A trapped particle with a non-parabolic dispersion

(a) A particle in two dimensions has the energy K + r², with ħ = 1 and K = p⁴/2 + 2p², where p is the size of its momentum. Enclose its lowest level with angular momentum ℓ = 1, written E₀.
(b) As in (a), with K = 2p⁴ + 2p².

Bounds are rounded outwards (lower ones down, upper ones up). Gaps and percentages come from the rounded numbers as printed.

(a) In momentum space the trap acts as the kinetic energy and K as the potential. Renaming p as r gives H = −∇² + V. Here V = r⁴/2 + 2r². Writing ψ = re^(iθ)f(r) makes f a radial function in 4 dimensions, with ∇²f = f″ + 3f′/r and weight r³.

For real W(r), integrating ‖f′ + Wf‖² by parts gives H = A†A + U, with A = d/dr + W and U = V + div W − W², where div W = W′ + 3W/r (it is enough to treat f that vanish near r = 0). As A†A ≥ 0, E₀ ≥ inf U, and a number lies under U if the difference can be written with no negative term.

With W = ar, U = r⁴/2 + (2 − a²)r² + 4a, and inf U is largest near a = 1.77. For W = 7r/4,
  div W = 7 and W² = 49r²/16
  U = r⁴/2 − 17r²/16 + 7
  U − 3295/512 = r⁴/2 − 17r²/16 + 289/512 = (1/2)(r² − 17/16)² ≥ 0
so E₀ ≥ 3295/512 > 6.4355.

With W = br² + ar, U = (1/2 − b²)r⁴ − 2abr³ + (2 − a²)r² + 5br + 4a, and inf U is largest near a = 1.65 and b = 0.159. For W = 13r²/80 + 33r/20,
  div W = 13r/16 + 33/5 and W² = 169r⁴/6400 + 429r³/800 + 1089r²/400
  U = 3031r⁴/6400 − 429r³/800 − 289r²/400 + 13r/16 + 33/5
  U − 263/40 = (r − 6/5)²(3031r²/6400 + 1025r/1728 + 5/288) + 389r³/54000 + 71r²/40000 ≥ 0
so E₀ ≥ 263/40 = 6.575.

Upper bound. The mean energy of any trial state is at least E₀. The state f = e^(−ar²/2) has ⟨rⁿ⁺²⟩/⟨rⁿ⟩ = (n + 4)/(2a), and kinetic energy 2a. So ⟨H⟩ = 2a + 3/a² + 4/a, which has a minimum near a = 1.89, and a = 11/6 gives E₀ ≤ 11/3 + 108/121 + 24/11 = 2447/363 < 6.7411.

A more flexible state does better. Take f = (1 + 2r²/5)φ with φ = e^(−6r²/5), so that f′/φ = −24r³/25 − 8r/5. Averaging over the normalized φ², ⟨rⁿ⁺²⟩/⟨rⁿ⟩ = 5(n + 4)/24, so ⟨r²⟩ = 5/6, ⟨r⁴⟩ = 25/24, ⟨r⁶⟩ = 125/72 and ⟨r⁸⟩ = 3125/864. Then
  norm = ⟨4r⁴/25 + 4r²/5 + 1⟩ = 1/6 + 2/3 + 1 = 11/6
  kinetic = ⟨576r⁶/625 + 384r⁴/125 + 64r²/25⟩ = 8/5 + 16/5 + 32/15 = 104/15
  potential = ⟨2r⁸/25 + 18r⁶/25 + 21r⁴/10 + 2r²⟩ = 125/432 + 5/4 + 35/16 + 5/3 = 1165/216
and E₀ ≤ (104/15 + 1165/216)/(11/6) = 13313/1980 < 6.7238.

So 6.5750 ≤ E₀ ≤ 6.7238, a gap of 2.2% of the height above the bottom of the well. Numerically (uncertified) E₀ ≈ 6.72311. On the same scale the lower bounds 6.4355 and 6.5750 miss it by 4.3% and 2.2%, and the upper bounds 6.7411 and 6.7238 by 0.27% and 0.010%.

(b) Here V = 2r⁴ + 2r².

With W = ar, U = 2r⁴ + (2 − a²)r² + 4a, and inf U is largest near a = 2.33. For W = 7r/3,
  div W = 28/3 and W² = 49r²/9
  U = 2r⁴ − 31r²/9 + 28/3
  U − 47/6 = 2r⁴ − 31r²/9 + 3/2 = 2(r² − 31/36)² + 11/648 ≥ 0
so E₀ ≥ 47/6 > 7.8333.

With W = br² + ar, U = (2 − b²)r⁴ − 2abr³ + (2 − a²)r² + 5br + 4a, and inf U is largest near a = 2.05 and b = 0.409. For W = 2r²/5 + 41r/20,
  div W = 2r + 41/5 and W² = 4r⁴/25 + 41r³/25 + 1681r²/400
  U = 46r⁴/25 − 41r³/25 − 881r²/400 + 2r + 41/5
  U − 409/50 = (r − 1)²(46r²/25 + 51r/25 + 1/50) + 7r²/400 ≥ 0
so E₀ ≥ 409/50 = 8.18.

Upper bound. The state f = e^(−ar²/2) has ⟨rⁿ⁺²⟩/⟨rⁿ⟩ = (n + 4)/(2a), and kinetic energy 2a. So ⟨H⟩ = 2a + 12/a² + 4/a, which has a minimum near a = 2.58, and a = 5/2 gives E₀ ≤ 5 + 48/25 + 8/5 = 213/25 = 8.52.

A more flexible state does better. Take f = (1 + 2r²/3)φ with φ = e^(−5r²/3), so that f′/φ = −20r³/9 − 2r. Averaging over the normalized φ², ⟨rⁿ⁺²⟩/⟨rⁿ⟩ = 3(n + 4)/20, so ⟨r²⟩ = 3/5, ⟨r⁴⟩ = 27/50, ⟨r⁶⟩ = 81/125 and ⟨r⁸⟩ = 243/250. Then
  norm = ⟨4r⁴/9 + 4r²/3 + 1⟩ = 6/25 + 4/5 + 1 = 51/25
  kinetic = ⟨400r⁶/81 + 80r⁴/9 + 4r²⟩ = 16/5 + 24/5 + 12/5 = 52/5
  potential = ⟨8r⁸/9 + 32r⁶/9 + 14r⁴/3 + 2r²⟩ = 108/125 + 288/125 + 63/25 + 6/5 = 861/125
and E₀ ≤ (52/5 + 861/125)/(51/25) = 2161/255 < 8.4746.

So 8.1800 ≤ E₀ ≤ 8.4746, a gap of 3.5% of the height above the bottom of the well. Numerically (uncertified) E₀ ≈ 8.47112. On the same scale the lower bounds 7.8333 and 8.1800 miss it by 7.5% and 3.4%, and the upper bounds 8.5200 and 8.4746 by 0.58% and 0.041%.